Anticommutation bounds for the XY model on an 11-site fragment of the honeycomb lattice

With Pauli matrices X, Y, Z on 11 sites, H is the sum of
2XᵢXⱼ + YᵢYⱼ on i–j = 1–2, 1–5, 2–6, 3–4, 3–7, 5–8, 6–7, 6–9, 7–10, 8–9, 10–11
Bound its lowest eigenvalue E₀.

Bounds, including those on the stars' eigenvalues, are rounded outwards (lower ones down, upper ones up). Percentages come from the printed bounds.

The 22 terms alone give E₀ ≥ −11×2 − 11×1 = −33. If strings P anticommute in pairs, (Σ cP)² = Σ c². Split H into such groups, and add up their minima:
  2X₁X₂ + Y₂Y₆ ≥ −√5
  Y₁Y₂ + 2X₁X₅ ≥ −√5
  Y₁Y₅ + 2X₅X₈ ≥ −√5
  2X₂X₆ + Y₆Y₇ ≥ −√5
  2X₃X₄ + Y₃Y₇ ≥ −√5
  Y₃Y₄ + 2X₃X₇ ≥ −√5
  Y₅Y₈ + 2X₈X₉ ≥ −√5
  2X₆X₇ + Y₆Y₉ ≥ −√5
  2X₆X₉ + Y₈Y₉ ≥ −√5
  2X₇X₁₀ + Y₁₀Y₁₁ ≥ −√5
  Y₇Y₁₀ + 2X₁₀X₁₁ ≥ −√5
So E₀ ≥ −11×√5 ≥ −24.597.

Or split H into stars, each with half of each of one site's bonds. Their lowest eigenvalues are at least −2.237 for {1,2,3,5,8,9,10}, −1.5 for {4,11} and −3.233 for {6,7}, so E₀ ≥ −25.125.

From above, take a stabilizer state with X₁X₂ = X₁X₅ = X₂X₆ = X₃X₄ = X₃X₇ = X₅X₈ = X₆X₇ = X₆X₉ = X₇X₁₀ = X₁₀X₁₁ = −1. Then X₈X₉ = X₁X₂·X₁X₅·X₂X₆·X₅X₈·X₆X₉ = −1. The other 11 terms average 0, as each anticommutes with one of these (Y₁Y₂ with X₁X₅, Y₁Y₅ with X₁X₂, Y₂Y₆ with X₁X₂, Y₃Y₄ with X₃X₇, Y₃Y₇ with X₃X₄, Y₅Y₈ with X₁X₅, Y₆Y₇ with X₂X₆, Y₆Y₉ with X₂X₆, …). So E₀ ≤ −11×2 = −22.

A Lanczos vector on 2048 states certifies E₀ ≤ −23.40275. Relative to that upper bound, the groups are 5.1% off, the stars 7.4% and the stabilizer state 6.0%. A moment bound minimizes ⟨H⟩ requiring only ⟨O†O⟩ ≥ 0, for O in the span of 1 and:
  the 33 single Paulis (81 moments after symmetry): no gain over −33
  the 22 terms, knowing only which anticommute (Lovász): E₀ ≥ −24.597, 5.1% off
  the terms, with their true products (96 moments): E₀ ≥ −24.597, 5.1% off
  + all strings on a site or bond (405 moments, 0.2 s): E₀ ≥ −23.748, 1.5% off
  + products of touching terms (729 moments, 0.6 s): E₀ ≥ −23.449, 0.20% off
  + products of any two terms (1865 moments, 11 s): E₀ ≥ −23.40356, 0.0035% off

Uncertified means of each type of term:
term | Lovász | last relaxation | a ground state
XX | −0.894 | −0.934 | −0.935
YY | −0.447 | −0.258 | −0.258